A waveguide of width 5 with three bulges

x | 0 | 2 | 3 | 5 | 11 | 14 | 20 | 22 | 24 | 30
ceiling | 5 | 6 | 5 | 5 | 6 | 7 | 6 | 5 | 6 | 5
floor | 0 | −1 | 0 | 0 | −1 | −2 | −1 | 0 | −1 | 0

Two hard walls run straight between these heights, and level beyond them. Bound the eigenvalues λₙ of −∇² below the continuum.

Bounds are rounded outwards (lower ones down, upper ones up), and all levels with the potential V are rounded down. Gaps and percentages come from the printed numbers.

The continuum's edge is π²/25 = 0.3947842. A cross-section of width w costs at least V = π²/w², so the lowest level of −f″ + Vf is a lower bound. Trial states f(x) times the local transverse ground state instead see W = V + (π²(a² + ab + b²)/3 + (a − b)²/4)/w², where a and b are the floor's and ceiling's slopes. So every level of −f″ + Wf is an upper bound (Born–Huang).

x | w | a, b | Ww²
0 to 2 | 5 to 7 | −1/2, 1/2 | 13π²/12 + 1/4 = 10.94
2 to 3 | 7 to 5 | 1, −1 | 4π²/3 + 1 = 14.16
3 to 5 | 5 | 0, 0 | π² = 9.870
5 to 11 | 5 to 7 | −1/6, 1/6 | 109π²/108 + 1/36 = 9.989
11 to 14 | 7 to 9 | −1/3, 1/3 | 28π²/27 + 1/9 = 10.35
14 to 20 | 9 to 7 | 1/6, −1/6 | 109π²/108 + 1/36 = 9.989
20 to 22 | 7 to 5 | 1/2, −1/2 | 13π²/12 + 1/4 = 10.94
22 to 24 | 5 to 7 | −1/2, 1/2 | 13π²/12 + 1/4 = 10.94
24 to 30 | 7 to 5 | 1/6, −1/6 | 109π²/108 + 1/36 = 9.989

At the energy edge − κ², the solution that decays on the left starts with f′/f = κ. By Sturm, a level lies lower exactly if f has a node or ends with f′/f < −κ. In unit steps, integrate with each step's least V at κ = 0.47, and with its largest W at κ = 0.43. The integration carries unrounded values.

to x | w there | least V | f′/f | largest W | f′/f
1 | 6 | 0.274 | 0.390 | 0.438 | 0.459
2 | 7 | 0.201 | 0.301 | 0.304 | 0.381
3 | 5 | 0.201 | 0.253 | 0.566 | 0.522
4 | 5 | 0.395 | 0.371 | 0.395 | 0.467
5 | 5 | 0.395 | 0.429 | 0.395 | 0.445
6 | 16/3 | 0.347 | 0.422 | 0.400 | 0.440
7 | 17/3 | 0.307 | 0.391 | 0.351 | 0.405
8 | 6 | 0.274 | 0.354 | 0.311 | 0.361
9 | 19/3 | 0.246 | 0.316 | 0.277 | 0.316
10 | 20/3 | 0.222 | 0.277 | 0.249 | 0.270
11 | 7 | 0.201 | 0.239 | 0.225 | 0.225
12 | 23/3 | 0.168 | 0.188 | 0.211 | 0.184
13 | 25/3 | 0.142 | 0.131 | 0.176 | 0.127
14 | 9 | 0.122 | 0.069 | 0.149 | 0.057
15 | 26/3 | 0.122 | 0.015 | 0.133 | −0.021
16 | 25/3 | 0.131 | −0.028 | 0.144 | −0.090
17 | 8 | 0.142 | −0.062 | 0.156 | −0.160
18 | 23/3 | 0.154 | −0.087 | 0.170 | −0.239
19 | 22/3 | 0.168 | −0.102 | 0.186 | −0.346
20 | 7 | 0.184 | −0.103 | 0.204 | −0.540
21 | 6 | 0.201 | −0.084 | 0.304 | −0.940
22 | 5 | 0.274 | 0.014 | 0.438 | −5.8
23 | 6 | 0.274 | 0.110 | 0.438 | node
24 | 7 | 0.201 | 0.124 | 0.304 | –
25 | 20/3 | 0.201 | 0.134 | 0.225 | –
26 | 19/3 | 0.222 | 0.161 | 0.249 | –
27 | 6 | 0.246 | 0.200 | 0.277 | –
28 | 17/3 | 0.274 | 0.249 | 0.311 | –
29 | 16/3 | 0.307 | 0.304 | 0.351 | –
30 | 5 | 0.347 | 0.363 | 0.400 | –

The first ends above −0.47 with no node, so no level is below 0.1738. The second has a node, so λ₁ ≤ 0.2099. These and finer steps give these levels, where with V only the first is a bound:

step | levels with V | with W
1 | 0.1805, 0.2661, 0.3199, 0.3564 | 0.2064, 0.3206, 0.3597
1/4 | 0.1878, 0.2817, 0.3317, 0.3715 | 0.1978, 0.3035, 0.3466, 0.3947802
1/32 | 0.1900, 0.2865, 0.3353, 0.3763 | 0.1955, 0.2986, 0.3430, 0.39276

Cutting off a lead 1.5 widths down with a Robin wall of coefficient κ leaves a tail that costs at least its threshold minus κ². So λₙ is at least the smaller of that and the cut region's n-th level, which finite elements bound by Lehmann–Goerisch. The same functions, with tails that decay at the rate κ, give upper bounds. Binding is the edge minus the upper bound.

n | κ | lower | upper | binding/edge | gap/binding
1 | 0.4479 | 0.194047 | 0.194048 | 50.8% | 0.00050%
2 | 0.3161 | 0.294806 | 0.294811 | 25.3% | 0.0050%
3 | 0.2335 | 0.340205 | 0.340207 | 13.8% | 0.0037%
4 | 0.09595 | 0.385567 | 0.385575 | 2.33% | 0.087%

Neumann cuts at x = 0 and 30 leave level 5 at or above 0.4456, so exactly four levels lie below the edge. Of the binding energies of the first four, in steps of 1/32, V gives 102%, 108%, 109% and 201%, and W gives 99%, 96%, 95% and 22%.